Cutting an acyclic C₁₂H₁₄ non-Kekulé diradical into fragments: lower bounds in the extended Hubbard model

The molecule is C₁₂H₁₄, with the SMILES [CH2]C(=C)C(=CC(=C)C=C)C([CH2])=C. Its 12 carbons, numbered in that order, have one π orbital each, and the 11 bonds are 1–2–3, 4–5–6–7, 8–9, 10–11, 2–4, 4–10, 6–8 and 10–12. The Hamiltonian is H = −t Σ hᵢⱼ + U Σ nᵢ↑nᵢ↓ + V Σ (nᵢ − 1)(nⱼ − 1), where hᵢⱼ = Σσ (c†ᵢσ cⱼσ + h.c.) hops along a bond. Here t = 1, U = 12 and V = 1 on the bonds, so energies are in units of t.

We bound E₀, the lowest energy of this finite lattice model with 12 π electrons, using interacting pieces of at most six atoms.

Bounds are rounded outwards (lower ones down, upper ones up). Gaps and percentages come from the printed numbers.

From above, the best determinant found, with Sᶻ = 1, gives −1.977 and a Lanczos vector of spin 1 over 853,776 determinants gives E₀ ≤ −2.624, with a hopping energy of −5.08. For a lower bound, put xᵢ = nᵢ − 1 and qᵢ = xᵢ²/2. Since Σxᵢ = 0, the on-site terms equal 12Σqᵢ. If H is cut into pieces, E₀ is at least the sum of their lowest eigenvalues, each taken over all electron numbers N and spins S (Anderson's bound).

Start with the stars (an atom and its neighbours). A piece that lies inside a larger one is dropped. Each term is shared equally among those of the six pieces that contain it. Like pieces share a row.

piece | how many | N, S | energy ≥
−(h₁₂ + h₂₃) − (1/2)h₂₄ + 12(q₁ + q₃) + 6q₂ + 3q₄ + x₁x₂ + x₂x₃ + (1/2)x₂x₄ | 2 | 4, 1 | −0.79450
−(1/2)(h₂₄ + h₄₅ + h₄,₁₀) + 6(q₂ + q₁₀) + 3q₄ + 4q₅ + (1/2)(x₂x₄ + x₄x₅ + x₄x₁₀) | 1 | 4, 1 | −0.50978
−(1/2)(h₄₅ + h₅₆) + 3q₄ + 4(q₅ + q₆) + (1/2)(x₄x₅ + x₅x₆) | 1 | 3, 1/2 | −0.42573
−(1/2)(h₅₆ + h₆₈) − h₆₇ + 4(q₅ + q₆) + 12q₇ + 6q₈ + (1/2)(x₅x₆ + x₆x₈) + x₆x₇ | 1 | 4, 1 | −0.69929
−(1/2)h₆₈ − h₈₉ + 4q₆ + 6q₈ + 12q₉ + (1/2)x₆x₈ + x₈x₉ | 1 | 3, 1/2 | −0.54415

So E₀ ≥ −2×0.79450 − 0.50978 − 0.42573 − 0.69929 − 0.54415 = −3.76795. The pieces' ground states disagree: ⟨h₅₆⟩ is 0.49 in {5, 6, 7, 8} but 0.69 in {4, 5, 6} (the symmetry-averaged trial state has 0.36), and ⟨q₄⟩ is 0.012 in {1, 2, 3, 4} but 0.058 in {2, 4, 5, 10} (the trial state has 0.026). Moving a little of a term to the piece where it contributes the higher energy raises the sum.

The next table tunes the shares, then adds a free-electron piece that spans the whole graph (its minimum is −Σ|one-electron levels|), and then lets overlapping pieces trade terms Sᵢ·Sⱼ, xᵢxⱼ and longer hops that cancel in the sum.

pieces | how many | atoms in each | equal | tuned | free piece | trades | gap/hopping energy | seconds
bonds | 11 | 2 | −7.614 | −7.107 | −7.092 | −7.092 | 88% | 1.1
stars | 6 | 3–4 | −3.768 | −2.835 | −2.835 | −2.822 | 3.9% | 3.0
connected triples | 14 | 3 | −4.538 | −3.692 | −3.692 | −3.671 | 21% | 4.1
connected sets of four | 18 | 4 | −4.378 | −2.828 | −2.828 | −2.786 | 3.2% | 13
bonds with all their neighbours | 5 | 5–6 | −3.663 | −2.722 | −2.722 | −2.704 | 1.6% | 13

For the bonds with all their neighbours, the three steps remove 91%, 0% and 2% of the equal shares' gap.

Here is a whole certificate on the bonds with all their neighbours, with the shares from the column “tuned” rounded. Copies are images under the symmetries of H. A piece's slack is its mean in the symmetry-averaged trial state less its bound.

piece | copies | N, S | energy ≥ | slack
−(h₁₂ + h₂₃) − 0.85h₂₄ − 0.22h₄₅ − 0.06h₄,₁₀ + 12(q₁ + q₃) + 11.88q₂ + 4.4q₄ + 0.06(q₅ + q₁₀) + x₁x₂ + x₂x₃ − 0.97x₂x₄ − 0.1x₄x₅ + 1.41x₄x₁₀ | 2 | 5, 1/2 or 7, 1/2 | −0.757 | 0.027
−0.09(h₂₄ + h₄,₁₀) − 0.35h₄₅ − 0.13h₅₆ + 0.06(q₂ + q₁₀) + 3.28q₄ + 5.22q₅ + 0.11q₆ + 0.56(x₂x₄ + x₄x₁₀) + 0.28x₄x₅ + 1.08x₅x₆ | 1 | 5, 1/2 | −0.164 | 0.025
−0.21h₄₅ − 0.5h₅₆ − 0.49h₆₇ − 0.22h₆₈ − 0.08q₄ + 6.68q₅ + 5.6q₆ + 5.85q₇ + 0.16q₈ + 0.92x₄x₅ + 0.7x₅x₆ + 0.41x₆x₇ + 0.32x₆x₈ | 1 | 5, 1/2 | −0.353 | 0.019
−0.37h₅₆ − 0.51h₆₇ − 0.78h₆₈ − h₈₉ − 0.02q₅ + 6.29q₆ + 6.15q₇ + 11.84q₈ + 12q₉ − 0.78x₅x₆ + 0.59x₆x₇ + 0.68x₆x₈ + x₈x₉ | 1 | 5, 1/2 | −0.698 | 0.005

So E₀ ≥ −2×0.757 − 0.164 − 0.353 − 0.698 = −2.729. The slacks of all copies add up to 0.103, which is this certificate's gap up to rounding, and 52% of that lies in the piece on {1, 2, 3, 4, 5, 10} and its image. The best entry in the table of all the cuts gives −2.704 ≤ E₀ ≤ −2.624.